Lower bounds from smaller clusters, for an exciton on a neutral donor with hole mass 1 and electron masses 5 and 3 in a plane

Four point charges move in a continuous plane, with H = Σ pᵢ²/2mᵢ + Σᵢ<ⱼ qᵢqⱼ/rᵢⱼ and ħ = 1. Particles 1 to 4 have charges +1, −1, −1, +1 and masses ∞, 5, 3, 1. E is the bottom of the spectrum. Labels such as 12 name groups of particles. Bound E by splitting H.

Bounds are rounded outwards (lower ones down, upper ones up). Gaps, and percentages of them, come from the printed numbers.

If H is split into pieces, E is at least the sum of their ground energies. An attraction −g/r with kinetic energy νk²/2, where the momentum k is conjugate to the separation, has the ground energy −2g²/ν. An isolated pair has ν = 1/mᵢ + 1/mⱼ:
attracting pairs | g | ν | energy alone
12 | 1 | 0.2 | −10
13 | 1 | 1/3 | −6
24 | 1 | 1.2 | −5/3
34 | 1 | 4/3 | −1.5

Drop the repulsions (14, 23) and divide each particle's kinetic energy equally among its attractions. Rounded down, the pairs get ν₁₂ = 0.1; ν₁₃ = 1/6; ν₂₄ = 0.6; ν₃₄ = 2/3, so E ≥ −2[1/0.1 + 1/(1/6) + 1/0.6 + 1/(2/3)] ≥ −38.334. Better, particle 2 gives all to 12; 3 gives all to 13; 4 gives 0.5 to 24 and 0.5 to 34. Then ν₁₂ = 0.2; ν₁₃ = 1/3; ν₂₄ = ν₃₄ = 0.5, and E ≥ −2[1/0.2 + 1/(1/3) + 2 × 1/0.5] = −24.000.

Any combination Σcₙpₙ with cⱼ − cᵢ = 1 (and c₁ = 0) is conjugate to the separation of i and j. A semidefinite program picks
k₁₂ = p₂ + 0.01p₃ + 0.19p₄, ν₁₂ = 0.195
k₁₃ = 0.01p₂ + p₃ + 0.21p₄, ν₁₃ = 0.309
k₂₄ = −0.08p₂ + 0.05p₃ + 0.92p₄, ν₂₄ = 0.627
k₃₄ = 0.02p₂ − 0.18p₃ + 0.82p₄, ν₃₄ = 0.652
To three decimals, Σνk² is 0.199p₂² + 0.332p₃² + 0.99p₄² + 0.004p₂·p₄ − 0.004p₃·p₄, and twice the kinetic energy is 0.2p₂² + 0.333p₃² + p₄². Unrounded, the latter minus the former is positive semidefinite. So E ≥ −2[1/0.195 + 1/0.309 + 1/0.627 + 1/0.652] ≥ −22.987.

A triple can also keep part of a repulsion. Each takes a positive part of the kinetic form, which fixes its three ν (rounded here, with their shares of the isolated values; the rest of each is spent in triples that lack that pair). Its energy is at least inf (hφ)/φ for its Hamiltonian h and any φ > 0 (Barta). Here log φ is a polynomial of 255 terms in compactified distances, and Bernstein expansions verify the infimum. With optimized shares:
123: potential −0.63/r₁₂ − 0.9/r₁₃ + 0.96/r₂₃, with ν₁₂ = 0.1230 (62%), ν₁₃ = 0.2506 (75%), ν₂₃ = 0.3325 (62%). Its pair 13 alone would have −6.464, and the triple is above −6.5631.
124: potential −0.37/r₁₂ − 0.88/r₂₄ + 0.83/r₁₄, with ν₁₂ = 0.07675 (38%), ν₂₄ = 0.42009 (35%), ν₁₄ = 0.21113 (21%). Its pair 24 alone would have −3.687, and the triple is above −3.7353.
134: potential −0.1/r₁₃ − 0.48/r₃₄ + 0.17/r₁₄, with ν₁₃ = 0.06193 (19%), ν₃₄ = 0.49581 (37%), ν₁₄ = 0.22816 (23%). Its pair 34 alone would have −0.9294, and the triple is above −0.9498.
234: potential −0.12/r₂₄ − 0.52/r₃₄ + 0.04/r₂₃, with ν₂₄ = 0.4636 (39%), ν₃₄ = 0.6254 (47%), ν₂₃ = 0.0152 (2.9%). Its pair 34 alone would have −0.8647, and the triple is above −1.0717.
So E ≥ −6.5631 − 3.7353 − 0.9498 − 1.0717 ≥ −12.320.

From above, 200 correlated Gaussians give E ≤ −11.574, in ball arithmetic. Relative to that energy:
pieces | E ≥ | gap | seconds
pairs, equal shares | −38.334 | 231% | –
pairs, tuned shares | −24.000 | 107% | –
pairs, mixed momenta | −22.987 | 99% | 0.04
triples | −12.320 | 6.4% | 180
Thus −12.320 ≤ E ≤ −11.574, from the row for triples. Triples close 93% of the gap that pairs leave.

The rest is uncertified. The triples' own trial energies add up to −12.125, so up to about 26% of their gap comes from bounding them, and the rest from the splitting. With the repulsions dropped, the best triples would give about −22.4. In the Gaussian state the repulsion is 1.78 (14) and 2.48 (23), or 37% of the pairs' gap of 11.413. Each triple's mean in that state exceeds its bound. The last column is the loss, relative to |E|, of the best splitting without that triple and its copies.
triple | mean | excess, over all copies | loss without it
123 | −6.3485 | 0.2146 | 39%
124 | −3.4715 | 0.2638 | 15%
134 | −0.8131 | 0.1367 | 1.4%
234 | −0.9418 | 0.1299 | 0.53%

The relaxations' optimal ⟨1/r⟩, beside the Gaussian state's:
pairs | coupling | pairs' optimum | triples' optimum | Gaussians
12 | −1 | 20.5 | 18 | 19.4
13 | −1 | 12.9 | 4.8 | 3.19
14 | +1 | dropped | 2.0 | 1.78
23 | +1 | dropped | 2.7 | 2.48
24 | −1 | 6.38 | 2.8 | 1.84
34 | −1 | 6.13 | 3.5 | 3.00